The best order of 5 unequal line charges in a quartic well

5 classical particles move on the x axis: 1 of kind A (charge q = 1, trap energy 0.25x⁴), 2 of kind B (charge q = 2, trap energy 0.5x⁴) and 2 of kind C (charge q = 3, trap energy 0.75x⁴). A pair at distance r adds −qq′ ln r. Find the order in the ground state, and enclose its energy E₀.

Bounds, including the cost of other orders, are rounded outwards (lower ones down, upper ones up), and the closest rival's energy down and its slack up. Percentages come from the printed bounds.

In a fixed order each pair energy is convex in x′ − x, so it lies above its tangent at trial positions, a constant force qq′/r. The particles then decouple. With G the net force on one from the others, minimizing qx⁴/4 − Gx gives E ≥ E_trial − Σ [qx⁴/4 − Gx + ¾(G⁴/q)^(1/3)] for that whole order. Take CBABC at −1.66, −0.77, 0, 0.77, 1.66. For each later particle, a row gives the distance, the pair energy and the force on that particle.
C₁ | 0.89, 0.6992, 6.7416 | 1.66, −1.52045, 1.8072 | 2.43, −5.32735, 2.4691 | 3.32, −10.79968, 2.7108
B₂ | 0.77, 0.52273, 2.5974 | 1.54, −1.72713, 2.5974 | 2.43, −5.32735, 2.4691
A₃ | 0.77, 0.52273, 2.5974 | 1.66, −1.52045, 1.8072
B₄ | 0.89, 0.6992, 6.7416
particle | G | qx³ | slack
C₁ | −13.7287 | −13.7229 | 6.8×10⁻⁷
B₂ | −0.9223 | −0.9131 | 1.2×10⁻⁵
A₃ | 0 | 0 | 0
B₄ | 0.9223 | 0.9131 | 1.2×10⁻⁵
C₅ | 13.7287 | 13.7229 | 6.8×10⁻⁷
The rows' pair energies sum to −16.94828 − 6.53175 − 0.99772 + 0.6992, and the trap adds 11.74153. The minimum for CBABC is therefore in [−12.0371, −12.0370].

trial for CBABC | lower | upper | gap/(Σ_pairs qq′)
equal spacing 0.8 from −1.6, matched to the equilibrium | −12.52 | −11.86 | 1.4%
equilibrium rounded to 0.1 | −12.065 | −11.978 | 0.19%
equilibrium rounded to 0.01 | −12.037047 | −12.037021 | 5.5×10⁻⁵%
equilibrium rounded to 0.001 | −12.037053 | −12.037020 | 7.0×10⁻⁵%
Here Σ_pairs qq′ = 47.

The closest rival, CABBC, taken at −1.66, −0.96, −0.25, 0.76, 1.66, has the unbalanced forces −0.0083, 0.0457, 0.0017, 0.0579, −0.059, so it can't go below its energy less its slack, −11.903 − 0.001 = −11.904. Certifying all 16 orders (up to reflection) at their equilibria, in interval arithmetic, took 0.02 s.
rank | order | spacings | E, at least
1 | CBABC | 0.89, 0.77, 0.77, 0.89 | −12.037029
2 | CABBC | 0.70, 0.71, 1.01, 0.90 | −11.903
3 | BCABC | 0.83, 0.94, 0.79, 0.90 | −11.735
4 | ACBBC | 0.63, 1.04, 1.03, 0.90 | −11.687
5 | BCBAC | 0.83, 1.20, 0.72, 0.71 | −11.589
6 | BBACC | 0.68, 0.69, 1.01, 1.07 | −11.425
7 | BCACB | 0.83, 0.97, 0.97, 0.83 | −11.422
8 | ACBCB | 0.64, 1.06, 1.22, 0.83 | −11.365
9 | BACBC | 0.52, 0.77, 1.25, 0.91 | −11.251
10 | BABCC | 0.52, 0.61, 1.25, 1.08 | −11.247
11 | ABBCC | 0.51, 0.77, 1.26, 1.08 | −11.208
12 | ABCBC | 0.51, 0.94, 1.26, 0.92 | −11.205
13 | BBCAC | 0.69, 1.11, 0.92, 0.72 | −11.175
14 | ACCBB | 0.64, 1.28, 1.13, 0.69 | −10.93
15 | BACCB | 0.53, 0.78, 1.45, 0.84 | −10.92
16 | ABCCB | 0.51, 0.95, 1.46, 0.84 | −10.87
The first equilibrium's energy is at most −12.037028. So −12.037029 ≤ E₀ ≤ −12.037028, and the ground state is CBABC. Any inequivalent order costs at least 0.13 more, about 0.28% of Σ_pairs qq′.